An electron around a charged core in a ring with a magnetic field: local-energy bounds

In effective atomic units, H = ½(−i∇ + A)² − 1/r acts in the 2D continuum region 1 < r < 4, with ψ = 0 on both walls. The vector potential A_φ = 0.25r describes a uniform field B = 0.5. States go as e^(imφ). Bound E, the lowest level with m = −1, from both sides. Levels are counted within that sector.

Bounds, including intermediate ones, are rounded outwards (lower ones down, upper ones up). Gaps and shortfalls come from the printed numbers.

Here ½(m/r + A_φ)² = 0.5/r² − 0.25 + 0.03125r². Since −1/r − 0.25 + 0.03125r² ≥ −39/32, and the lowest level without it is at least 0.6181, E ≥ −0.6007. The terms −0.25 + 0.03125r² are at least −7/32. Removing the walls at r = 1 and 4 lowers every level, to the Coulomb level n = 1 + 1/2 = 3/2, so E ≥ −1²/(2·1.5²) − 7/32 ≥ −0.4410. A share 0.6 of the kinetic energy holds −1/r above its level n = 3/2, −(2/9)/0.6. The other 0.4 sees the empty cavity, whose lowest level exceeds 0.6181, so E ≥ 0.4·0.6181 − (2/9)/0.6 − 7/32 ≥ −0.3419.

Put r = 1 + 3x and write the radial function as f(x). On 0 < x < 1,
  Hf = [−(16 + 96x + 144x²)f″ − (48 + 144x)f′ − (207 + 1188x + 162x² − 972x³ − 729x⁴)f]/(288 + 1728x + 2592x²).
The boundary conditions are f(0) = 0 and f(1) = 0. If f > 0 inside, E lies between the extremes of the local energy e = Hf/f (Barta). For e to stay finite, f needs f″(0) = −3f′(0) and f″(1) = −(3/4)f′(1).

Degree 4 allows:
  f = x(1 − x)(18 − 9x − x²) = 18x − 27x² + 8x³ + x⁴,
  f′ = 18 − 54x + 24x² + 4x³,
  f″ = −54 + 48x + 12x²,
  (288 + 1728x + 2592x²)·Hf = 690x − 6195x² + 15792x³ + 9855x⁴ − 15606x⁵ − 12069x⁶ + 6804x⁷ + 729x⁸,
  e = (230 − 1835x + 3429x² + 6714x³ + 1512x⁴ − 2511x⁵ − 243x⁶)/(1728 + 9504x + 10272x² − 8352x³ − 864x⁴).
Expand both polynomials in x^j(1 − x)^(6 − j):
j | numerator | denominator | ratio
0 | 230 | 1728 | 0.133
1 | −455 | 19872 | −0.023
2 | −2296 | 83712 | −0.027
3 | 6680 | 162336 | 0.041
4 | 27328 | 156672 | 0.174
5 | 26576 | 72192 | 0.368
6 | 7296 | 12288 | 0.594
The denominators are positive, so f has no other zero and e is a weighted mean of the ratios. Rows 2 and 6, rounded outwards, prove −0.028 ≤ E ≤ 0.594.

Degree 5 does better:
  f = x(1 − x)(22 − 11x − 9x² + 6x³) = 22x − 33x² + 2x³ + 15x⁴ − 6x⁵,
  f′ = 22 − 66x + 6x² + 60x³ − 30x⁴,
  f″ = −66 + 12x + 180x² − 120x³,
  (288 + 1728x + 2592x²)·Hf = 1590x − 4617x² + 14394x³ − 351x⁴ − 11340x⁵ − 17415x⁶ + 17010x⁷ + 5103x⁸ − 4374x⁹,
  e = (530 − 1009x + 3789x² + 3672x³ − 108x⁴ − 5913x⁵ − 243x⁶ + 1458x⁷)/(2112 + 11616x + 11808x² − 14112x³ − 4320x⁴ + 5184x⁵).
Expand both polynomials in x^j(1 − x)^(7 − j):
j | numerator | denominator | ratio
0 | 530 | 2112 | 0.251
1 | 2701 | 26400 | 0.102
2 | 8865 | 125856 | 0.070
3 | 26032 | 293088 | 0.089
4 | 50840 | 363552 | 0.140
5 | 49680 | 244224 | 0.203
6 | 18896 | 84480 | 0.224
7 | 2176 | 12288 | 0.177
Rows 2 and 0 prove 0.070 ≤ E ≤ 0.251.

The next level in the sector is Δ ≈ 1.66 higher. Polynomials fitted to flatten e about a numerical solution's energy, checked exactly, give:
degree | lower | upper | gap/Δ | seconds
6 | 0.09 | 0.23 | 0.084 | 0.009
8 | 0.126 | 0.153 | 0.016 | 0.01
10 | 0.1364 | 0.1409 | 0.0027 | 0.02
12 | 0.13818 | 0.13890 | 4.3e-4 | 0.02
15 | 0.138513 | 0.138555 | 2.5e-5 | 0.02
18 | 0.1385325 | 0.1385347 | 1.3e-6 | 0.03
22 | 0.138533561 | 0.138533600 | 2.3e-8 | 0.05

At E ≈ 0.1385 the eigenfunction's series begins x − 1.5x² + 0.428x³ − 2.61x⁴ + 14.0x⁵, and f/22 begins x − 1.5x² + 0.0909x³ + 0.682x⁴ − 0.273x⁵. The printed f of degree 5 has ⟨r⟩ ≈ 2.421, against 2.403 for the eigenfunction (both uncertified). Its bounds are 0.11 Δ apart, while its mean energy is only 2.9e-4 Δ above E (from unrounded values). The comparison bounds fall short of the best upper bound by 0.45 Δ (potential's minimum), 0.35 Δ (free atom) and 0.29 Δ (shared kinetic energy).

Local-energy bounds on the lowest level at five values of m:
m | lower | upper
1 | 0.6385 | 0.6386
0 | 0.2847 | 0.2848
−1 | 0.1385 | 0.1386
−2 | 0.1832 | 0.1833
−3 | 0.3780 | 0.3781
So E lies below every level of m = 1, 0, −2 and −3.